Nucleation of superconductivity in a film in a stepped magnetic field

The linearized Ginzburg–Landau operator H = −∂²/∂x² + (−i∂/∂y − A(x))² acts in the continuum strip, with ψ = 0 at x = 0 and ∂ψ/∂x = 0 at x = 3. The field B = A′ is 0 for 0 < x < 1 and 2 for 1 < x < 3, and A(0) = 0. Enclose E, the bottom of the spectrum.

Bounds are rounded outwards (lower ones down, upper ones up), and the least values of G and the parabolas' minima are rounded down. Gaps come from the printed numbers.

Here A = 0 and 2x − 2 in turn. For ψ = e^(iky)f(x), the potential for f is (A − k)², with lowest level E(k).

From above, take f = −8 + 9x − x² on 1 < x < 3, and 0 elsewhere.
x | ∫f² | ∫f′² | ∫Af² | ∫A²f²
1 to 3 | 1216/15 | 158/3 | 3512/15 | 76672/105
The best k is ⟨A⟩ ≈ 2.88816, with energy 0.6497 + 9.0075 − 8.3415, so E ≤ 1.316.

At k = 2.9, for any continuous F, expanding ∫(f′ + Ff)² ≥ 0 bounds E(k) by the least of G = F′ − F² + (A − 2.9)².
x | F | G | least
0 to 0.25 | −2 − 1.64x | 2.77 − 6.56x − 2.6896x² | 0.961
0.25 to 0.5 | −2.23 − 0.72x | 2.7171 − 3.2112x − 0.5184x² | 0.981
0.5 to 0.75 | −2.43 − 0.32x | 2.1851 − 1.5552x − 0.1024x² | 0.961
0.75 to 1 | −2.58 − 0.12x | 1.6336 − 0.6192x − 0.0144x² | 1.000
1 to 1.25 | −3.78 + 1.08x | 10.8016 − 11.4352x + 2.8336x² | 0.935
1.25 to 1.5 | −4.33 + 1.52x | 6.7811 − 6.4368x + 1.6896x² | 0.927
1.5 to 1.75 | −4.57 + 1.68x | 4.8051 − 4.2448x + 1.1776x² | 0.983
1.75 to 2 | −4.5 + 1.64x | 5.4 − 4.84x + 1.3104x² | 0.930
2 to 2.25 | −4.42 + 1.6x | 6.0736 − 5.456x + 1.44x² | 0.921
2.25 to 2.5 | −4.06 + 1.44x | 8.9664 − 7.9072x + 1.9264x² | 0.927
2.5 to 2.75 | −3.36 + 1.16x | 13.8804 − 11.8048x + 2.6544x² | 0.958
2.75 to 3 | −1.82 + 0.6x | 21.2976 − 17.416x + 3.64x² | 0.931
The boundary term has the right sign, as F(3) = −0.02 ≤ 0, so E(2.9) ≥ 0.921, against an uncertified estimate of 1.178.

A ranges from 0 to 4, and beyond those k the potential only rises. In between, E(k) − k² is a minimum of functions linear in k, so it's concave and lies above its chords. Fine step potentials bound E(k) at each node:
k | E(k) ≥ | parabola below E back to the last node (rounded) | its minimum
0 | 2.197 | – | –
1.2 | 1.748 | k² − 1.5742k + 2.1970 | 1.577 at 0.79
2 | 1.503 | k² − 3.50625k + 4.51550 | 1.442 at 1.75
2.6 | 1.227 | k² − 5.0600k + 7.6230 | 1.222 at 2.53
2.83 | 1.181 | k² − 5.6300k + 9.1050 | 1.180 at 2.82
2.9 | 1.177 | k² − 5.78714k + 9.54971 | 1.176 at 2.894
3.1 | 1.200 | k² − 5.8850k + 9.8335 | 1.175 at 2.94
4 | 1.999 | k² − 6.21222k + 10.84789 | 1.199 at 3.11
The weakest stretch, 2.9 to 3.1, gives E ≥ 1.175.

Finite elements at k = 2.908 give E ≤ 1.17811. Adding nodes where the bound is weakest, with each E(k) bounded to five places:
nodes | weakest k | lower | gap/max abs(B) | seconds
2 | 2.02 | −2.0 | 1.6 | 0.06
4 | 1.17 | 0.82 | 0.18 | 0.1
7 | 2.83 | 1.1735 | 0.0023 | 0.2
10 | 2.89 | 1.17786 | 1.3e-4 | 0.2
With 10 nodes, the parabolas stay above the unrounded upper bound outside [2.83, 2.94], so any minimizing k lies there.

At k = 2.908, ⟨x⟩ ≈ 2.45, ⟨(A − k)²⟩ ≈ 0.596 and E″ ≈ 1.1, and the regions hold 0.0013 and 0.9987 of the state (uncertified).